Order of two Bloch levels at Γ in a tetragonal lattice with space group P4̄2₁c

A particle in the infinite continuum has H = −∇² + V, with

V = −0.1 C₁ + 0.1 C₂ + 0.1 C₃ + 0.2 C₄
C₁ = cos 2z
C₂ = cos x cos z + cos y cos z
C₃ = cos x sin 2z − cos y sin 2z
C₄ = sin x sin y sin 2z

The coordinates are the phases bᵢ·r of the cell's reciprocal basis, so ∇² = ∂x² + ∂y² + 0.25∂z², with energies in units of ħ²b₁²/2m. Reciprocal vectors G = (h, j, l) have integer entries, and |G|² = h² + j² + 0.25l².

At Bloch vector k = (0, 0, 0), sector A is even under (x, y, z) → (−x + π, y + π, −z + π), and odd under (−y + π, −x + π, z + π). Sector B is odd under (−y + π, −x + π, z + π) and (−x + π, y + π, −z + π). Bound their lowest levels, E_A and E_B, and Δ = E_B − E_A.

Bounds are rounded outwards (lower ones down, upper ones up). Percentages, and bounds on Δ for this V, come from the printed numbers.

Term by term V ≥ −(0.1×1 + 0.1×2 + 0.1×2 + 0.2×1) = −0.7, and subdividing the cell proves V ≥ v = −0.301.

Sector A has symmetrized waves of kinetic energy 0.25, 1.25, 2, …, of which 15 are needed.

function | kinetic energy t | mean square
f₁ = sin z | 0.25 | 1/2
f₂ = cos x cos z − cos y cos z | 1.25 | 1/2
f₃ = cos x sin 2z + cos y sin 2z | 2 | 1/2
f₄ = sin x sin y cos z | 2.25 | 1/8
f₅ = cos x cos y sin z | 2.25 | 1/8
f₆ = sin 3z | 2.25 | 1/2
f₇ = cos x cos 3z − cos y cos 3z | 3.25 | 1/2
f₈ = cos 2x − cos 2y | 4 | 1
f₉ = cos 2x sin z + cos 2y sin z | 4.25 | 1/2
f₁₀ = sin x sin y cos 3z | 4.25 | 1/8
f₁₁ = cos x cos y sin 3z | 4.25 | 1/8
f₁₂ = cos 2x cos 2z − cos 2y cos 2z | 5 | 1/2
f₁₃ = sin 2x sin y sin z − sin x sin 2y sin z | 5.25 | 1/4
f₁₄ = cos 2x sin 3z + cos 2y sin 3z | 6.25 | 1/2
f₁₅ = sin 2x sin y sin 3z − sin x sin 2y sin 3z | 7.25 | 1/4

C₁f₁ = −(1/2) f₁ + (1/2) f₆
C₂f₁ = (1/2) f₃
C₃f₁ = (1/2) f₂ − (1/2) f₇
C₄f₁ = (1/2) f₄ − (1/2) f₁₀
Vf₁ = 0.05 f₁ + 0.05 f₂ + 0.05 f₃ + 0.1 f₄ − 0.05 f₆ − 0.05 f₇ − 0.1 f₁₀
C₁f₂ = (1/2) f₂ + (1/2) f₇
C₂f₂ = (1/4) f₈ + (1/4) f₁₂
C₃f₂ = (1/2) f₁ − f₅ + (1/2) f₆ + (1/4) f₉ − f₁₁ + (1/4) f₁₄
C₄f₂ = (1/4) f₁₃ + (1/4) f₁₅
Vf₂ = 0.05 f₁ − 0.05 f₂ − 0.1 f₅ + 0.05 f₆ − 0.05 f₇ + 0.025 f₈ + 0.025 f₉ − 0.1 f₁₁ + 0.025 f₁₂ + 0.05 f₁₃ + 0.025 f₁₄ + 0.05 f₁₅

So f₁ has energy θ = 0.25 + 0.05 = 0.3, and squared couplings (after normalization) w₂ = 0.05² = 0.0025, w₃ = 0.05² = 0.0025, w₄ = 0.1²/4 = 0.0025, w₆ = 0.05² = 0.0025, w₇ = 0.05² = 0.0025 and w₁₀ = 0.1²/4 = 0.0025. Orthogonal to f₁ and f₂, H ≥ t + v ≥ 2 − 0.301 = 1.699. So E = 0.2907 is a lower bound if the Schur complement of H − E on f₁ and f₂ is nonnegative. Each other function lowers that by at most the product of its couplings over t + v − E, which leaves 1/2 × [[a, b], [b, c]], with
a = 0.0093 − 0.0025/1.4083 − 0.005/1.6583 − 0.0025/2.6583 − 0.0025/3.6583 ≥ 0.00288
c = 0.9093 − 0.005/1.6583 − 0.0025/2.6583 − 0.00125/3.4083 − 0.003125/3.6583 − 0.000625/4.4083 − 0.00125/4.6583 − 0.000625/5.6583 − 0.00125/6.6583 ≥ 0.90341
|b| = |0.05 + 0.0025/1.6583 − 0.0025/2.6583| ≤ 0.05057
As a > 0 and ac ≥ b², E_A ≥ 0.2907. From above, f₁ + u f₂ has energy (0.3 + 0.1 u + 1.2 u²)/(1 + u²), and u = −0.055 gives E_A ≤ 0.2973.

Sector B starts at t = 0.25, 1, 1.25, …, of which twelve are needed.

function | t | mean square
g₁ = cos z | 0.25 | 1/2
g₂ = cos x + cos y | 1 | 1
g₃ = cos x sin z − cos y sin z | 1.25 | 1/2
g₄ = cos x cos 2z + cos y cos 2z | 2 | 1/2
g₅ = cos x cos y cos z | 2.25 | 1/8
g₆ = sin x sin y sin z | 2.25 | 1/8
g₇ = cos 3z | 2.25 | 1/2
g₈ = cos x sin 3z − cos y sin 3z | 3.25 | 1/2
g₉ = cos 2x cos z + cos 2y cos z | 4.25 | 1/2
g₁₀ = sin x sin y sin 3z | 4.25 | 1/8
g₁₁ = cos 2x sin 2z − cos 2y sin 2z | 5 | 1/2
g₁₂ = sin 2x sin y sin 2z + sin x sin 2y sin 2z | 6 | 1/4

C₁g₁ = (1/2) g₁ + (1/2) g₇
C₂g₁ = (1/2) g₂ + (1/2) g₄
C₃g₁ = (1/2) g₃ + (1/2) g₈
C₄g₁ = (1/2) g₆ + (1/2) g₁₀
Vg₁ = −0.05 g₁ + 0.05 g₂ + 0.05 g₃ + 0.05 g₄ + 0.1 g₆ − 0.05 g₇ + 0.05 g₈ + 0.1 g₁₀
C₁g₂ = g₄
C₂g₂ = g₁ + 2 g₅ + (1/2) g₉
C₃g₂ = (1/2) g₁₁
C₄g₂ = (1/2) g₁₂
Vg₂ = 0.1 g₁ − 0.1 g₄ + 0.2 g₅ + 0.05 g₉ + 0.05 g₁₁ + 0.1 g₁₂

Here θ = 0.25 − 0.05 = 0.2, and w₂ = 0.05²×2 = 0.005, w₃ = 0.05² = 0.0025, w₄ = 0.05² = 0.0025, w₆ = 0.1²/4 = 0.0025, w₇ = 0.05² = 0.0025, w₈ = 0.05² = 0.0025 and w₁₀ = 0.1²/4 = 0.0025. Keeping g₁ and g₂, with E = 0.184 below 1.25 − 0.301:
a = 0.016 − 0.0025/0.765 − 0.0025/1.515 − 0.005/1.765 − 0.0025/2.765 − 0.0025/3.765 ≥ 0.00668
c = 1.632 − 0.01/1.515 − 0.01/1.765 − 0.0025/3.765 − 0.0025/4.515 − 0.005/5.515 ≥ 1.6176
|b| = |0.1 + 0.005/1.515| ≤ 0.10331
As a > 0 and ac ≥ b², E_B ≥ 0.184. From above, g₁ + u g₂ has energy (0.2 + 0.2 u + 2 u²)/(1 + 2 u²), and u = −0.062 gives E_B ≤ 0.1938.

So far −0.1133 ≤ Δ ≤ −0.0969, which already puts B lower. Now let P project on a sector's n functions of least kinetic energy, listed above or not. Ritz's upper bound ignores the rest. Schur's lower bound keeps the couplings to them, but lowers V to −0.301 among them. Aronszajn's lowers W = V + 0.301 ≥ 0 to WP(PWP)⁻¹PW, and also bounds the second level, which Temple's inequality needs.

sector | n | Ritz (upper) | Schur | Aronszajn | Temple | (upper − best lower)/splitting | time
A | 1 | 0.3000 | 0.2897 | 0.2900 | 0.2772 | 9.5% | 3 ms
A | 3 | 0.2958 | 0.2909 | 0.2910 | 0.2844 | 4.5% | 2 ms
A | 7 | 0.29214 | 0.29148 | 0.29148 | 0.28945 | 0.63% | 3 ms
A | 16 | 0.2915333 | 0.2915296 | 0.2915296 | 0.2915049 | 0.0035% | 3 ms
A | 39 | 0.29152988 | 0.29152978 | 0.29152978 | 0.29152869 | 9.5×10⁻⁵% | 6 ms
B | 1 | 0.200 | 0.181 | 0.182 | 0.161 | 17% | 3 ms
B | 3 | 0.1916 | 0.1851 | 0.1853 | 0.1752 | 6.0% | 3 ms
B | 7 | 0.1876 | 0.1858 | 0.1858 | 0.1808 | 1.7% | 3 ms
B | 16 | 0.1860012 | 0.1859923 | 0.1859924 | 0.1859352 | 0.0083% | 4 ms
B | 40 | 0.18599292 | 0.18599279 | 0.18599279 | 0.18599137 | 0.00012% | 6 ms

Hence −0.10553709 ≤ Δ ≤ −0.10553686, and B is lower. Among all the levels at this k (uncertified), E_A is band 3 and E_B is band 2.

First-order perturbation theory gives Δ = −0.1. Second order gives 0.3 − 0.0025/1 − 0.0025/1.75 − 0.005/2 − 0.0025/3 − 0.0025/4 ≈ 0.292113 for A, which is provably too high, by about 0.55% of |Δ|. For B it gives 0.2 − 0.005/0.75 − 0.0025/1 − 0.0025/1.75 − 0.005/2 − 0.0025/3 − 0.0025/4 ≈ 0.185446, which is provably too low, by about 0.52% of |Δ|.

By Hellmann–Feynman, ⟨C⟩ is a level's slope in that term's amplitude. The means in the converged states are uncertified, and the last column is proved.

term | mean in f₁ | in state A | in g₁ | in state B | Δ without the term
C₁ | −1/2 | −0.47 | 1/2 | 0.52 | [−0.00654, −0.00653]
C₂ | 0 | −0.03 | 0 | −0.16 | [−0.0992, −0.0991]
C₃ | 0 | −0.07 | 0 | −0.06 | [−0.107, −0.106]
C₄ | 0 | −0.02 | 0 | −0.02 | [−0.106, −0.105]